One qubit and two modes with transverse and quadrature coupling

With Pauli matrices X, Y, Z and untruncated oscillators a and b, in units of a's quantum,
H = 0.5Z + a†a + 1.5b†b + 0.4X(a + a†) + [iYb† + h.c.].
Bound the ground energy E from below, by sums of squares and by constraints on the ground state's moments.

Bounds are rounded outwards (lower ones down, upper ones up). Gaps and percentages come from the printed numbers, unless stated otherwise.

H is real and commutes with Z(−1)^(a†a + b†b). A Ritz state with up to 8 quanta gives E ≤ −1.00054399, which is S ≈ 0.501 below the uncoupled level at −0.500. Dropping the squares A†A with A = 0.4X + a and 1.5A†A with A = (2/3)iY + b leaves −62/75 + 0.5Z, so E ≥ −1.3267, a gap of 0.65 S.

Any other squares A†A may be dropped too, if what remains acts on the qubit alone. Letting A combine a, a†, b, b† and qubit operators of the same symmetry gives −1.0700, closing 79% of that gap. Further terms in A, the best pair first:
Zb and Zb†: −1.0133, 96% closed (in their place, the pair with Za would reach about −1.0432).
Za and Za†: −1.0074, 98% closed.

Pruned and rounded, such a certificate is H = R + Σ Qᵢⱼvᵢ†vⱼ, with Q positive semidefinite and given by its lower triangle:
v = (X, iY, a, a†, b, b†, Zb, Zb†),
Q = [0.605; −0.282, 0.311; 0.282, −0.085, 0.968; 0.118, −0.085, 0, 0.032; −0.001, 0.259, −0.017, −0.037, 0.547; 0.078, −0.049, 0.037, 0.017, 0.031, 0.027; 0.574, −0.151, 0.023, 0.107, 0.032, 0.016, 0.881; −0.118, 0.074, −0.107, −0.023, −0.016, −0.032, −0.031, 0.045].
Expanding reproduces H's terms with oscillators, for example:
Xa: 0.282 + 0.118 = 0.4
iYb: −0.574 − 0.118 − 0.259 − 0.049 = −1
a†a: 0.968 + 0.032 = 1
b†b: 0.547 + 0.027 + 0.881 + 0.045 = 1.5
iYa: 0.085 − 0.085 = 0
Xb: −0.001 + 0.078 − 0.151 + 0.074 = 0
ab: 0.037 − 0.037 = 0
b†a: −0.017 + 0.017 = 0
b²: 0.031 − 0.031 = 0
Zab: −0.107 + 0.107 = 0
What remains is R = −1.02, so E ≥ −1.02. This short version closes 94% of the first gap.

Allowing every A that is linear in the oscillators is the same as minimizing ⟨H⟩ over moments of degree 2 with all ⟨A†A⟩ ≥ 0, and gives −1.0074. An eigenstate also has ⟨[H, O]⟩ = 0, which that optimum violates. Of the most violated cases, these four gain most, with shares from unrounded bounds:
[H, iYb] = 1 + Xb − 1.5iYb − 0.8(Zab + Za†b) has the mean −0.038. Imposed alone, it closes 9.9% of what is left.
[H, Xb] = Z − 1.5Xb + iYb − 2(Zb² − Zb†b) has the mean −0.036. Imposed alone, it closes 1.8% of what is left.
[H, Xa] = −0.4 − Xa + iYa − 2(Zab − Zb†a) has the mean −0.0031. Imposed alone, it closes under 1% of what is left.
[H, iYa] = −0.4Z + Xa − iYa − 0.8(Za² + Za†a) has the mean −0.0020. Imposed alone, it closes under 1% of what is left.
A ground state has ⟨O†[H, O]⟩ ≥ 0 as well, since O cannot lower its energy. The cases that limit the fourth moments are
O = a²: ⟨0.8Xa†²a + 2a†²a²⟩ ≤ 0.
O = ab: ⟨iYa†b†a + 0.4Xa†b†b + 2.5a†b†ab⟩ ≤ 0.
O = b²: ⟨2iYb†²b + 3b†²b²⟩ ≤ 0.

In the table O runs over the products whose commutator fits the degree, and ⟨Oᵢ†[H, Oⱼ]⟩ is a positive matrix.
constraints | moments | lower bound | gap/S | time
degree 2: squares | 17 | −1.0074 | 0.014 | 8 ms
and [H, O] | 17 | −1.0052 | 0.0093 | 8 ms
and O†[H, O] | 17 | −1.0052 | 0.0093 | 10 ms
degree 4: squares alone | 75 | −1.0074 | 0.014 | 30 ms
and O†[H, O] for O = a², ab, b² | 75 | −1.000627 | 1.7e-4 | 30 ms
and [H, O] | 75 | −1.000600 | 1.1e-4 | 30 ms
and O†[H, O] | 75 | −1.00054408 | 1.8e-7 | 50 ms
Squares of degree 4 alone gain nothing, as their quartic terms cannot cancel. The solver's residuals are bounded with the ground state's ‖aᵏψ‖ ≤ 0.4ᵏ and ‖bᵏψ‖ ≤ (2/3)ᵏ, which follow from taking those powers for O. Maximizing ⟨H⟩ under the last row's constraints gives E ≤ −1.000466 with no trial state.

With ⟨H⟩ held below the Ritz bound, the sixth row encloses these moments of the equal mixture of ground states:
moment | first row's optimum (uncertified) | proved
⟨Z⟩ | −0.647 | [−0.6514, −0.6511]
⟨Xa⟩ | −0.148 | [−0.1462, −0.1460]
⟨iYb⟩ | 0.483 | [0.4651, 0.4653]
⟨a²⟩ | 0.059 | [0.0584, 0.0585]
⟨a†a⟩ | 0.029 | [0.0273, 0.0275]
⟨b†b⟩ | 0.248 | [0.2299, 0.2301]